Quantum free energy of a double well coupled to two oscillators at T = 1/2

With ħ and Boltzmann's constant 1, H = (p_x² + p_y² + p_z²)/2 + V on the whole of space, and V = −2x² + (1/2)(−(1/2)x + y)² + 2(−(1/2)x + z)² + (1/4)x⁴. Bound F = −T ln Z, where Z = tr e^(−H/T).

Bounds are rounded outwards (lower ones down, upper ones up), and the gaps between them come from the printed numbers, unless stated otherwise.

Expanded, V = (1/4)x⁴ − (11/8)x² − (1/2)xy − 2xz + (1/2)y² + 2z².

Take a Gaussian state centred at (37/20, 37/40, 37/40) with covariances [1/5, 1/20, 1/20; 1/20, 27/40, 1/40; 1/20, 1/40, 11/40] in position and [19/14, −1/14, −3/14; −1/14, 9/14, 0; −3/14, 0, 15/14] in momentum. By Wick, ⟨x⁴⟩ ≈ 15.940506, ⟨x²⟩ ≈ 3.6225, ⟨xy⟩ ≈ 1.76125, ⟨xz⟩ ≈ 1.76125, ⟨y²⟩ ≈ 1.530625 and ⟨z²⟩ ≈ 1.130625, so ⟨H⟩ ≈ 1.535714 + 3.985127 − 4.980938 − 0.880625 − 3.522500 + 0.765313 + 2.261250 ≈ −0.83666. The covariances' product has eigenvalues (n + ½)² = 0.253777, 0.284342, 0.433309, and those Bose occupations give the entropy S = Σ[(n + 1)ln(n + 1) − n ln n] ≈ 0.63363. Any state has ⟨H⟩ − TS ≥ F (Gibbs–Bogoliubov), so F ≤ −1.1534.

Oscillator states |n,m,l⟩ of frequencies 17/6, 1 and 2 about (11/6, 11/12, 11/12) have ⟨H⟩ ≈ 0.046713n² + 2.7575n + m + 2l − 1.0192, whose lowest values are −1.019, −0.019, 0.981, 0.981, 1.785, 1.981, 1.981. By Peierls's inequality their Boltzmann factors sum to at most Z, so all those with n, m, l ≤ 9 together give F ≤ −1.1029.

From below, V = (39/56)x² − (1/2)xy − 2xz + (1/2)y² + 2z² − 841/196 + P with P = (1/4)(x² − 29/7)² ≥ 0. Dropping P lowers every level, and leaves a harmonic well with floor −841/196, Hessian [39/28, −1/2, −2; −1/2, 1, 0; −2, 0, 4] and ω² = 0.093268, 1.201855, 5.097735. The floor plus Σ T ln(2 sinh(ω/2T)), about −4.29082 − 0.23875 + 0.48896 + 1.12341, gives F ≥ −2.9172.

Another split, picked for its gap in a larger basis, is V = (13/8)x² − (1/2)xy − 2xz + (1/2)y² + 2z² − 9 + P with P = (1/4)(x² − 6)². Now keep P, and let Π project on the harmonic well's states of few quanta. The levels of ΠHΠ bound F from above. Replacing P by the smaller PΠ(ΠPΠ)⁻¹ΠP (Bazley–Fox) bounds it from below, and changes only finitely many harmonic levels, so the rest sum exactly. Gaps are relative to the estimated mean energy above V's minimum, Δ ≈ 3.15.
quanta | states | F ≥ | F ≤ | gap/Δ | time
1 | 4 | −5.277 | 0.843 | 194% | 0.01 s
2 | 10 | −4.427 | 0.018 | 141% | 0.02 s
3 | 20 | −3.582 | −0.629 | 94% | 0.03 s
4 | 35 | −2.774 | −1.088 | 54% | 0.04 s
6 | 84 | −1.699 | −1.457 | 7.7% | 0.1 s
8 | 165 | −1.542 | −1.500 | 1.3% | 0.4 s
11 | 364 | −1.5268 | −1.5230 | 0.12% | 2 s
14 | 680 | −1.52578 | −1.52537 | 0.013% | 5 s
With 165 states the first levels lie in [−1.10, −1.07], [−1.09, −1.05], [−0.13, −0.08], [−0.13, −0.07], [0.60, 0.67], [0.64, 0.73], [0.74, 0.91]. With the first split, 84 states would leave an unrounded gap of 28% of Δ. That split's harmonic bound beats the first row's lower bound.

These are the bounds on F over a range of temperatures, with each simple method's parameters chosen anew.
T | harmonic: F ≥ | 680 states | Gaussian: F ≤ | Peierls: F ≤
1 | −4.254 | [−2.520, −2.516] | −1.764 | −1.679
1/2 | −2.918 | [−1.526, −1.525] | −1.153 | −1.102
1/4 | −2.502 | [−1.263, −1.262] | −1.067 | −1.026
1/8 | −2.368 | [−1.171, −1.170] | −1.064 | −1.022